23 free fermions in a polyomino of 13 squares

A B C · D ·
· E F G H I
J K L M · ·

A to M are unit squares. Spinless fermions fill the lowest 23 levels λₙ of the continuum −∇² in their union, which has hard walls. Bound each level and the total energy. What would spin change?

Bounds are rounded outwards (lower ones down, upper ones up). Gaps and percentages come from the printed bounds.

With area 13, the Li–Yau bound on the sum is 2π×23²/13 ≥ 255.6. Cutting the region into rectangles, and freeing each side that isn't entirely wall, lowers every level. A rectangle's levels are π² times the sum of (half-waves/length)² along x and y:

piece | size | hard on | levels/π²
A, J | 1×1 | left, bottom, top | (1/2)² + 1 = 5/4; too high: (3/2)² + 1 = 13/4
BCEFKL | 2×3 | bottom, top | 0 + (1/3)² = 1/9; (1/2)² + (1/3)² = 13/36; 0 + (2/3)² = 4/9; (1/2)² + (2/3)² = 25/36; 0 + 1 = 1; 1 + (1/3)² = 10/9; (1/2)² + 1 = 5/4; 1 + (2/3)² = 13/9; 0 + (4/3)² = 16/9; 1 + 1 = 2; (1/2)² + (4/3)² = 73/36; too high: (3/2)² + (1/3)² = 85/36
D | 1×1 | left, right, top | 1 + (1/2)² = 5/4; too high: 1 + (3/2)² = 13/4
GM | 1×2 | bottom, top | 0 + (1/2)² = 1/4; 0 + 1 = 1; 1 + (1/2)² = 5/4; 1 + 1 = 2; 0 + (3/2)² = 9/4; too high: 1 + (3/2)² = 13/4
HI | 2×1 | right, bottom | (1/4)² + (1/2)² = 5/16; (3/4)² + (1/2)² = 13/16; (5/4)² + (1/2)² = 29/16; (1/4)² + (3/2)² = 37/16; too high: (3/4)² + (3/2)² = 45/16

Hard partitions raise every level:

piece | size | levels/π²
ABC | 3×1 | (1/3)² + 1 = 10/9; (2/3)² + 1 = 13/9; 1 + 1 = 2; (4/3)² + 1 = 25/9; (5/3)² + 1 = 34/9; too high: (1/3)² + 2² = 37/9
D, J | 1×1 | 1 + 1 = 2; too high: 1 + 2² = 5
EFGKLM | 3×2 | (1/3)² + (1/2)² = 13/36; (2/3)² + (1/2)² = 25/36; (1/3)² + 1 = 10/9; 1 + (1/2)² = 5/4; (2/3)² + 1 = 13/9; 1 + 1 = 2; (4/3)² + (1/2)² = 73/36; (1/3)² + (3/2)² = 85/36; (2/3)² + (3/2)² = 97/36; (4/3)² + 1 = 25/9; (5/3)² + (1/2)² = 109/36; 1 + (3/2)² = 13/4; (5/3)² + 1 = 34/9; too high: (4/3)² + (3/2)² = 145/36
HI | 2×1 | (1/2)² + 1 = 5/4; 1 + 1 = 2; (3/2)² + 1 = 13/4; too high: (1/2)² + 2² = 17/4

Crouzeix–Raviart levels μₙ on triangles of diameter at most h give 1/λₙ ≤ 1/μₙ + (0.1893h)² (Liu). This proves λ₂₆ ≥ 34.3, which lets the Lehmann–Goerisch method turn 25 piecewise polynomial Ritz functions into lower bounds. Level by level, there are four lower bounds and two upper ones:

n | ≥ cut | ≥ enclosing 6×3 box | ≥ Liu | ≥ Lehmann | ≤ Ritz | ≤ partitioned
1 | 1.09 | 1.37 | 2.61 | 2.62579 | 2.62581 | 3.57
2 | 2.46 | 2.19 | 5.23 | 5.25737 | 5.25739 | 6.86
3 | 3.08 | 3.56 | 6.47 | 6.51576 | 6.51579 | 10.97
4 | 3.56 | 4.66 | 8.04 | 8.13899 | 8.13903 | 10.97
5 | 4.38 | 5.48 | 9.55 | 9.63721 | 9.63724 | 12.34
6 | 6.85 | 5.48 | 10.71 | 10.80382 | 10.80385 | 12.34
7 | 8.01 | 6.85 | 11.64 | 11.71103 | 11.71105 | 14.26
8 | 9.86 | 7.95 | 12.77 | 12.86248 | 12.86250 | 14.26
9 | 9.86 | 8.77 | 13.86 | 13.97322 | 13.97326 | 19.74
10 | 10.96 | 10.14 | 14.96 | 15.06974 | 15.06976 | 19.74
11 | 12.33 | 10.96 | 16.16 | 16.26486 | 16.26488 | 19.74
12 | 12.33 | 10.96 | 16.89 | 17.02684 | 17.02687 | 19.74
13 | 12.33 | 11.24 | 19.29 | 19.48508 | 19.48513 | 19.74
14 | 12.33 | 12.33 | 19.39 | 19.56844 | 19.56848 | 20.02
15 | 12.33 | 14.25 | 19.60 | 19.73920 | 19.73921 | 23.31
16 | 14.25 | 14.25 | 22.45 | 22.70520 | 22.70531 | 26.60
17 | 17.54 | 14.53 | 22.84 | 23.08024 | 23.08037 | 27.42
18 | 17.88 | 16.72 | 24.69 | 24.99974 | 24.99994 | 27.42
19 | 19.73 | 17.82 | 26.42 | 26.72073 | 26.72110 | 29.89
20 | 19.73 | 17.82 | 27.47 | 27.78673 | 27.78713 | 32.08
21 | 20.01 | 18.64 | 27.90 | 28.31042 | 28.31097 | 32.08
22 | 22.20 | 18.64 | 29.14 | 29.55548 | 29.55599 | 37.29
23 | 22.82 | 19.73 | 29.28 | 29.67168 | 29.67227 | 37.29

Below, bracketing sums the cut and partitioned columns, and the finer Liu row and the last row sum theirs. The other rows are separate runs. Rows with a polynomial degree use Lehmann–Goerisch and Ritz, on meshes that are plain or graded towards the re-entrant corners. Liu's totals are compared with the last upper bound.

method | size | total ≥ | total ≤ | gap/upper | time
bracketing | 6 and 5 pieces | 275 | 478 | 42% | –
Liu, h = 0.35 | 580 edges | 350.2 | – | 13% | 0.1 s
Liu, h = 0.088 | 9808 edges | 397.3 | – | 1.0% | 2.4 s
degree 2 | 165 functions | no bound, as Ritz value 25 is 36.21 | 421.2 | – | 20 ms
degree 3 | 403 functions | 393.1 | 402.9 | 2.4% | 80 ms
degree 3, graded | 1015 functions | 399.3 | 402.1 | 0.70% | 0.2 s
degree 5, graded | 4671 functions | 401.5100 | 401.5134 | 0.00085% | 0.7 s

With spin ½, the 23 particles can share orbitals.

up, down | lower | upper | share of the polarized energy
22, 1 | 374.46 | 374.47 | 93%
21, 2 | 350.16 | 350.17 | 87%
20, 3 | 328.37 | 328.38 | 82%
19, 4 | 308.72 | 308.73 | 77%
18, 5 | 291.64 | 291.65 | 73%
17, 6 | 277.44 | 277.45 | 69%
16, 7 | 266.07 | 266.08 | 66%
15, 8 | 256.23 | 256.24 | 64%
14, 9 | 250.46 | 250.47 | 62%
13, 10 | 245.96 | 245.97 | 61%
12, 11 | 242.74 | 242.75 | 60%